A renormalized lower bound for a spin-½ chain with XIX and XZ terms

Each site n ∈ ℤ has a spin ½, with Pauli matrices Xₙ, Yₙ, Zₙ, and

H = Σₙ [−XₙXₙ₊₂ − 0.5 XₙZₙ₊₁].

Bound the ground-state energy per site, e, by consistent marginals that a matrix-product tensor compresses.

Bounds are rounded outwards (lower ones down, upper ones up). Gaps come from the printed numbers.

Take the matrix-product state with A(↑) = [[9, −1], [1, −4]] and A(↓) = [[7, 1], [−1, −3]]. On the entries 11, 12, 22 of a symmetric M, its transfer map M → ΣAMAᵀ is [[130, −4, 2], [2, −59, 1], [2, −2, 25]], with leading eigenvalue 129.99. Contracting with the left and right fixed points [[0.982, −0.010], [−0.010, 0.018]] and [[0.982, 0.010], [0.010, 0.018]] (shown rounded) gives ⟨XₙXₙ₊₂⟩ = 0.9407 and ⟨XₙZₙ₊₁⟩ = 0.2409, so e ≤ −1.0611. Bond dimension χ = 16 gives e ≤ −1.0615. The best product state found has −1.05902, which puts the correlation energy at about 0.00248. Gaps to −1.0615, in brackets below, are fractions of that.

Minimizing the energy over density matrices of a window whose left and right marginals agree gives e ≥ −1.113 on 3 sites (21×), −1.113 on 4 (21×), −1.074 on 5 (504%), −1.074 on 6 (504%) and −1.0653 on 7 (153%), the last in 3 s.

Beyond six sites, keep only ω = (1⊗W⊗1)ρ(1⊗W⊗1)ᵀ, of side 4χ², where W sends the inner spins to the product of their matrices: ↑↑ → [[80, −5], [5, 15]], ↑↓ → [[64, 12], [11, 13]], ↓↑ → [[64, −11], [−12, 13]], ↓↓ → [[48, 4], [−4, 8]], and so on. If R and L multiply in one more spin's matrix on the right and on the left, the next length's ω′ ⪰ 0 has tr_right ω′ = (1⊗R)ω(1⊗R)ᵀ and tr_left ω′ = (L⊗1)ω(L⊗1)ᵀ. The true state meets all these conditions whatever the tensor, so each entry below is a lower bound on e. A column ends when it stalls, closes the gap or grows costly.

sites | side of ρ | the tensor above | a χ = 3 tensor with energy −1.0615 | a χ = 4 tensor with energy −1.0615
8 | 256 | −1.0689 (298%), 0.2 s | −1.0677 (250%), 0.7 s | −1.0658 (173%), 4 s
12 | 4096 | −1.0684 (278%), 0.3 s | −1.0672 (230%), 2 s | −1.0646 (125%), 13 s
16 | 65536 | −1.06831 (275%), 0.7 s | −1.0672 (230%), 3 s | −1.0646 (125%), 25 s

Compression leaves a gap of 0.0031 at best in this table, 1.2 times smaller than the 0.0038 of seven full sites. A random χ = 2 tensor gives −1.0682 (270%) on 12 sites, which beats the tensor above there. Altogether −1.0646 ≤ e ≤ −1.0615. The lower bound comes from the table's entry for 16 sites and χ = 4, and the upper from the state with χ = 16, by separate certificates that are not printed.

uncertified mean | optimum on 16 sites, χ = 4 | a trial state of large χ
XₙXₙ₊₂ | 0.9338 | 0.9404
XₙZₙ₊₁ | 0.2614 | 0.2423